Four strictly correlated electrons in a harmonic wire

On a continuous line, ρ is the density of oscillator levels of unit length, occupied by 1 in n = 0, 2 in n = 1 and 1 in n = 2. Pairs at distance d repel with w = 1/d − 1/√(d² + 16). V is the least mean repulsion of any plan, a joint distribution of the four positions with density ρ.

Bounds on the repulsion are rounded outwards (lower ones down, upper ones up), but the terms of a sum to the nearest. Gaps come from the printed numbers.

Let N(x) be the mean number to the left of x. For falling, convex w, Seidl's plan is optimal (Colombo, De Pascale and Di Marino): draw t uniformly from (0, 1), and put the electrons where N(x) = t, t + 1, t + 2 and t + 3. It keeps the count in every interval as steady as whole numbers allow. Here the electrons' territories meet at x = −1.04, 0.00 and 1.04.

To bound its energy, cut t into K equal slices. Since w is convex, a pair's mean repulsion in a slice is at least w at its mean distance (Jensen), and at most the chord of w there, drawn across all distances that the positions' ranges allow (w at the least, if they are unbounded). For K = 5, with the chords from unrounded positions:
t | ranges of the positions | mean positions | repulsion ≥ | ≤
0 to 0.2 | −∞ to −1.88, −1.04 to −0.86, 0.00 to 0.23, 1.04 to 1.21 | −2.19, −0.95, 0.12, 1.12 | 0.568 + 0.216 + 0.110 + 0.693 + 0.261 + 0.757 ≥ 2.60 | 3.18
0.2 to 0.4 | −1.88 to −1.60, −0.86 to −0.67, 0.23 to 0.46, 1.21 to 1.39 | −1.732, −0.765, 0.349, 1.300 | 0.791 + 0.259 + 0.131 + 0.657 + 0.262 + 0.808 ≥ 2.90 | 3.07
0.4 to 0.6 | −1.60 to −1.39, −0.67 to −0.46, 0.46 to 0.67, 1.39 to 1.60 | −1.493, −0.566, 0.566, 1.493 | 0.835 + 0.263 + 0.135 + 0.643 + 0.263 + 0.835 ≥ 2.97 | 3.14
0.6 to 0.8 | −1.39 to −1.21, −0.46 to −0.23, 0.67 to 0.86, 1.60 to 1.88 | −1.300, −0.349, 0.765, 1.732 | 0.808 + 0.262 + 0.131 + 0.657 + 0.259 + 0.791 ≥ 2.90 | 3.07
0.8 to 1 | −1.21 to −1.04, −0.23 to 0.00, 0.86 to 1.04, 1.88 to ∞ | −1.12, −0.12, 0.95, 2.19 | 0.757 + 0.261 + 0.110 + 0.693 + 0.216 + 0.568 ≥ 2.60 | 3.18

Averaging over the slices, with the last upper bound standing for V in gap/V:
K | V ≥ | V ≤ | gap/V | time
1 | 2.77 | no bound | – | 0.01 s
2 | 2.78 | 4.98 | 78% | 0.02 s
5 | 2.794 | 3.128 | 12% | 0.05 s
20 | 2.8094 | 2.8377 | 1.0% | 0.2 s
100 | 2.81083 | 2.81318 | 0.084% | 0.8 s
500 | 2.810980 | 2.811237 | 0.0091% | 4 s

The dual certificate is the Kantorovich potential u, whose slope at x is the leftward force from the other electrons when one is at x. With u(−∞) = 0, uncertified and from unrounded positions:
x | ρ | N(x) | the others | u′ | u
−2.5 | 0.10 | 0.025 | −1.0, 0.0, 1.1 | 0.62 | 0.73
−2 | 0.43 | 0.144 | −0.9, 0.2, 1.2 | 1.09 | 1.15
−1.5 | 0.96 | 0.491 | −0.6, 0.6, 1.5 | 1.46 | 1.81
−1 | 1.1 | 1.041 | −2.4, 0.0, 1.1 | 0.59 | 2.46
−0.5 | 0.93 | 1.563 | −1.4, 0.6, 1.6 | −0.17 | 2.47
0.5 | 0.93 | 2.437 | −1.6, −0.6, 1.4 | 0.17 | 2.47
1 | 1.1 | 2.959 | −1.1, 0.0, 2.4 | −0.59 | 2.46
1.5 | 0.96 | 3.509 | −1.5, −0.6, 0.6 | −1.46 | 1.81
2 | 0.43 | 3.856 | −1.2, −0.2, 0.9 | −1.09 | 1.15
2.5 | 0.10 | 3.975 | −1.1, 0.0, 1.0 | −0.62 | 0.73